Ground-state conditions on ⟨X⟩ for the mixed-field Ising antiferromagnet on the honeycomb lattice with centred hexagons, J = (1, 0.3), g = 2.5, h = 1

Spins 1/2 with Pauli matrices X, Y, Z sit on the infinite honeycomb lattice with centred hexagons. Its 2D cell has three sites (A1, A2, B), and A2(0,1) is A2 shifted by (0,1) cells. Each cell's nine bonds form two symmetry classes:
class 1, J₁ = 1: A1–A2, A1–A2(0,1), A1–A2(−1,1) (making a connected net)
class 2, J₂ = 0.3: A1–B, A1–B(−1,0), A1–B(−1,1), A2–B, A2–B(−1,0), A2–B(0,−1) (spokes, making a connected net)
H = Σ J ZᵢZⱼ − h Σ Xᵢ − g Σ Zᵢ counts each bond once, with g = 2.5 and h = 1. Bound x(A), the mean of ⟨X⟩ over the A sites, from both sides, for every periodic state that has the least energy per site, e.

Bounds and ranges are rounded outwards (lower ends down, upper ends up). Widths and percentages come from the printed numbers.

Let z₁, z₂ be the means of ⟨ZZ⟩ over each class, x(A), x(B) those of ⟨X⟩ over each letter's sites and m(A), m(B) those of ⟨Z⟩ over each letter's sites. Then e = z₁ + 0.6 z₂ − (2/3)x(A) − (1/3)x(B) − (5/3)m(A) − (5/6)m(B). A ground state is stationary, ⟨[H, O]⟩ = 0 for any local O. It is also stable, ⟨P†[H, P]⟩ ≥ 0, as no local operator P can lower its energy (Bratteli–Kishimoto–Robinson). Both conditions are linear in the state, so they survive averaging over symmetries.

Call A1 site 0 and its neighbours A2, A2(0,1), A2(−1,1), B, B(−1,0), B(−1,1) sites 1 to 6. Then
  [H, Z₀]/2i = Y₀
  [H, Y₀]/2i = 2.5 X₀ − Z₀ − X₀Z₁ − X₀Z₂ − X₀Z₃ − 0.3 X₀Z₄ − 0.3 X₀Z₅ − 0.3 X₀Z₆
For P = aZ₀ + ibY₀, stability reads a²(x(A)) + 2ab(1) + b²(2.5 m(A) + x(A) − 3z₁ − 0.9 z₂) ≥ 0 for all real a and b. In particular a = ±b gives 2x(A) + 2.5 m(A) − 3z₁ − 0.9 z₂ + 2 ≥ 0 and 2x(A) + 2.5 m(A) − 3z₁ − 0.9 z₂ − 2 ≥ 0.
Stationarity of Y₀Z₁, with equivalent strings merged, is
  −x(A) + 2.5 ⟨X₀Z₁⟩ + ⟨Y₀Y₁⟩ − z₁ − 2⟨X₀Z₁Z₂⟩ − 0.6 ⟨X₀Z₁Z₄⟩ − 0.3 ⟨X₀Z₁Z₆⟩ = 0.

Any state bounds e from above. These repeat a unit along the given cell vectors, perhaps with commuting or disjoint gates on top, so that interval arithmetic can evaluate them on the infinite lattice.
optimized unit | repeated by | e ≤
three unentangled spins | (1,0) (0,1) | −2.0494
three spins with 9 commuting gates exp(−iθSᶻSᶻ), one a bond, in local axes | (1,0) (0,1) | −2.0533
one 15-site cluster | (2,−3) (1,1) | −2.0522
one 15-site cluster joined by three 4-site gates | (2,−3) (1,1) | −2.0535

The matrix ⟨P†Q⟩ over any list of operators is positive semidefinite in every state. A ground state averaged over symmetries keeps its energy, so entries can be equated under translations and 12 point operations, and many vanish or coincide by spin symmetries and time reversal. Optimizing over the remaining entries, or moments, is a semidefinite program, whose dual certificate is verified in interval arithmetic. Lists are centred on A1 and B, with 1 included, and reach is the sum of an operator's sites' distances from the centre, in bonds. This positivity uses X, Y, Z to reach 3 (111+111); H's own bond strings to reach 3 (30+30); other Pauli strings on bonds to reach 2 (96+96). Stability uses X, Y, Z to reach 1 (21+21); bond strings to reach 1 (54+54). The equations come from those short products O of two listed operators whose commutator needs no new moment. Each row minimizes and maximizes x(A), and also e where no trial energy is assumed.
row | constraints | moments | equations | x(A) | width, of the possible 2 | e | seconds for x(A)
1 | positivity, and e at most the unentangled state's | 1108 | 0 | 0.364 to 0.596 | 12% | ≥ −2.0590 | 5
2 | positivity, and e at most the best trial state's | 1108 | 0 | 0.393 to 0.568 | 8.8% | ≥ −2.0590 | 5
3 | positivity and stationarity, with no trial state | 1108 | 46 | −0.650 to 0.828 | 74% | −2.0588 to 4.1904 | 4
4 | row 3, and stability for P on one site | 1108 | 46 | 0.433 to 0.826 | 20% | −2.0588 to −1.8065 | 6
5 | row 3, and stability for sums of one-site operators | 1108 | 46 | 0.436 to 0.819 | 19% | −2.0588 to −1.8552 | 6
6 | row 5, with bond strings in those sums | 1236 | 83 | 0.454 to 0.804 | 18% | −2.0584 to −1.9081 | 9
7 | row 6 without stationarity | 1236 | 0 | 0.452 to 0.816 | 18% | −2.0589 to −1.9017 | 9
8 | row 6, and e at most the best trial state's | 1236 | 83 | 0.454 to 0.509 | 2.8% | ≥ −2.0584 | 9
9 | row 8 with longer lists | 2947 | 260 | 0.455 to 0.495 | 2.0% | ≥ −2.0568 | 71

Row 9 takes H's own bond strings to reach 4 (42+42); other Pauli strings on bonds to reach 3 (240+240) for positivity and X, Y, Z to reach 2 (57+57) for stability. The trial energy alone (row 2) leaves a window of 0.175, stability and stationarity alone (row 6) leave 0.35, and together (row 8) they leave 0.055. With no wavefunction at all, the conditions prove e ≤ −1.9081, which is weaker than even the unentangled state.

The rows' certificates aren't printed. Row 9 gives the best lower bound on e, and a trial state the best upper one. So −2.0568 ≤ e ≤ −2.0535, which is 0.0041 to 0.0074 below the unentangled state's −2.0494. Diagonalizing 12 sites with periods (2,−2) (1,1) gives an uncertified −2.0564.
The result is 0.455 ≤ x(A) ≤ 0.495, from row 9. The unentangled state has 0.435, which is ruled out, and the best trial state has 0.458. Row 8 also bounds other symmetry-averaged means:
mean | proved range
z₁ | −0.741 to −0.675
z₂ | 0.089 to 0.111
x(B) | 0.400 to 0.409
ZZ on A1–A1(1,0) (2 steps apart) | 0.677 to 0.756
ZZ on A1–A2(1,0) (2 steps apart) | −0.737 to −0.619
ZZ on A1–A2(0,−1) (3 steps apart) | −0.738 to −0.602

At other fields, row 6 needs no trial state to give:
h | x(A) | e | width of e's range, relative to its lower end
0.25 | 0.116 to 0.626 | −1.8473 to −1.3865 | 25%
0.5 | 0.230 to 0.708 | −1.8892 to −1.5532 | 18%
0.75 | 0.343 to 0.764 | −1.9595 to −1.7262 | 12%
1.25 | 0.563 to 0.834 | −2.1860 to −2.0986 | 4.0%
1.5 | 0.669 to 0.857 | −2.3417 to −2.2961 | 1.9%
2 | 0.834 to 0.888 | −2.7213 to −2.7083 | 0.48%